Two qubits with Heisenberg exchange, and two modes with transverse coupling

With Pauli matrices X, Y, Z and untruncated oscillators a and b, in units of a's quantum,
H = 1.5(Z₁ + Z₂) − 0.25(X₁X₂ + Y₁Y₂ + Z₁Z₂) + a†a + 0.5b†b + 0.3(X₁ + X₂)(a + a†) + 0.3(X₁ − X₂)(b + b†).
Bound the ground energy E from below, by sums of squares and by constraints on the ground state's moments.

Bounds are rounded outwards (lower ones down, upper ones up). Gaps and percentages come from the printed numbers, unless stated otherwise.

H is real and commutes with Z₁Z₂(−1)^(a†a + b†b) and the relabelling (2 → 1, 1 → 2, b → −b). A Ritz state with up to 8 quanta gives E ≤ −3.34001527, which is S ≈ 0.0900 below the uncoupled level at −3.250. Dropping the squares A†A with A = 0.3(X₁ + X₂) + a and 0.5A†A with A = 0.6(X₁ − X₂) + b leaves −0.54 + 1.5(Z₁ + Z₂) − 0.07X₁X₂ − 0.25(Y₁Y₂ + Z₁Z₂), so E ≥ −3.7954, a gap of 5.1 S.

Any other squares A†A may be dropped too, if what remains acts on the qubits alone. Letting A combine a, a†, b, b† and qubit operators of the same symmetry gives −3.3419, closing 99.6% of that gap. No single further pair of terms, a symmetrized Pauli operator times a lowering and a raising operator, gains much.

Pruned and rounded, such a certificate is H = R + Σ Qᵢⱼvᵢ†vⱼ, with Q positive semidefinite and given by its lower triangle:
v = (X₁ + X₂, i(Y₁ + Y₂), a, a†),
Q = [0.347; −0.328, 0.318; 0.193, −0.107, 0.962; 0.107, −0.107, 0, 0.038].
v = (X₁ − X₂, i(Y₁ − Y₂), b, b†),
Q = [0.439; −0.422, 0.411; 0.17, −0.129, 0.454; 0.13, −0.129, 0, 0.046].
Expanding reproduces H's terms with oscillators, here up to adjoints and relabelling:
X₁a: 0.193 + 0.107 = 0.3
X₁b: 0.17 + 0.13 = 0.3
a†a: 0.962 + 0.038 = 1
b†b: 0.454 + 0.046 = 0.5
iY₁a: 0.107 − 0.107 = 0
iY₁b: 0.129 − 0.129 = 0
What remains is R = −3.114 − 0.066X₁X₂ − 0.064Y₁Y₂ − 0.25Z₁Z₂, whose lowest eigenvalue gives E ≥ −3.366. This short version closes 94% of the first gap.

Allowing every A that is linear in the oscillators is the same as minimizing ⟨H⟩ over moments of degree 2 with all ⟨A†A⟩ ≥ 0, and gives −3.340095. An eigenstate also has ⟨[H, O]⟩ = 0, which that optimum violates. Of the most violated cases, these four gain most, with shares from unrounded bounds:
[H, X₁a] = −0.3 − 0.3X₁X₂ − X₁a + 3iY₁a − 0.5i(Y₁Z₂a − Z₁Y₂a) has the mean 4.5e-4. Imposed alone, it closes under 1% of what is left.
[H, X₁X₂a²] = −0.6(X₁a + X₂a) − 2X₁X₂a² + 3i(X₁Y₂a² + Y₁X₂a²) has the mean −0.0010. Imposed alone, it closes under 1% of what is left.
[H, iY₁Z₂a] = 0.3(Y₁Y₂ − Z₁Z₂) − 0.5(X₁a − X₂a) + 3X₁Z₂a − iY₁Z₂a + 0.6(Y₁Y₂a² + Y₁Y₂a†a − Z₁Z₂a² − Z₁Z₂a†a − Y₁Y₂ab − Y₁Y₂b†a − Z₁Z₂ab − Z₁Z₂b†a) has the mean −4.4e-4. Imposed alone, it closes under 1% of what is left.
[H, X₁Z₂b] = −0.3Z₂ + 0.3iX₁Y₂ − 0.5i(Y₁b − Y₂b) − 0.5X₁Z₂b + 3iY₁Z₂b − 0.6i(X₁Y₂ab + X₁Y₂a†b − X₁Y₂b² − X₁Y₂b†b) has the mean −3.6e-4. Imposed alone, it closes under 1% of what is left.
A ground state has ⟨O†[H, O]⟩ ≥ 0 as well, since O cannot lower its energy. The cases that limit the fourth moments are
O = a²: ⟨0.6(X₁a†²a + X₂a†²a) + 2a†²a²⟩ ≤ 0.
O = ab: ⟨0.3(X₁a†b†a − X₂a†b†a + X₁a†b†b + X₂a†b†b) + 1.5a†b†ab⟩ ≤ 0.
O = b²: ⟨0.6(X₁b†²b − X₂b†²b) + b†²b²⟩ ≤ 0.

In the table O runs over the products whose commutator fits the degree, and ⟨Oᵢ†[H, Oⱼ]⟩ is a positive matrix.
constraints | moments | lower bound | gap/S | time
degree 2: squares | 38 | −3.340095 | 8.9e-4 | 20 ms
and [H, O] | 38 | −3.340046 | 3.4e-4 | 20 ms
and O†[H, O] | 38 | −3.340046 | 3.4e-4 | 50 ms
degree 4: squares alone | 157 | −3.340095 | 8.9e-4 | 0.1 s
and O†[H, O] for O = a², ab, b² | 157 | −3.34001567 | 4.4e-6 | 0.1 s
and [H, O] | 157 | −3.34001545 | 2.0e-6 | 0.1 s
and O†[H, O] | 157 | −3.34001531* | 4.4e-7 | 0.5 s
*Proved, but the solver was too inaccurate to tell whether these constraints give more.
Squares of degree 4 alone gain nothing, as their quartic terms cannot cancel. The solver's residuals are bounded with the ground state's ‖aᵏψ‖ ≤ 0.6ᵏ and ‖bᵏψ‖ ≤ 1.2ᵏ, which follow from taking those powers for O. Maximizing ⟨H⟩ under the last row's constraints gives E ≤ −3.3400152 with no trial state.

With ⟨H⟩ held below the Ritz bound, the sixth row encloses these moments of the equal mixture of ground states:
moment | first row's optimum (uncertified) | proved
⟨Z₁⟩ | −0.978 | [−0.9776, −0.9775]
⟨X₁X₂⟩ | 0.002 | [0.0019, 0.0020]
⟨Y₁Y₂⟩ | 0.001 | [0.0011, 0.0012]
⟨Z₁Z₂⟩ | 0.956 | [0.9558, 0.9559]
⟨X₁a⟩ | −0.081 | [−0.0807, −0.0806]
⟨X₁b⟩ | −0.079 | [−0.0788, −0.0787]
⟨a²⟩ | 0.049 | [0.0484, 0.0485]
⟨a†a⟩ | 0.014 | [0.0142, 0.0143]
⟨b†b⟩ | 0.019 | [0.0191, 0.0192]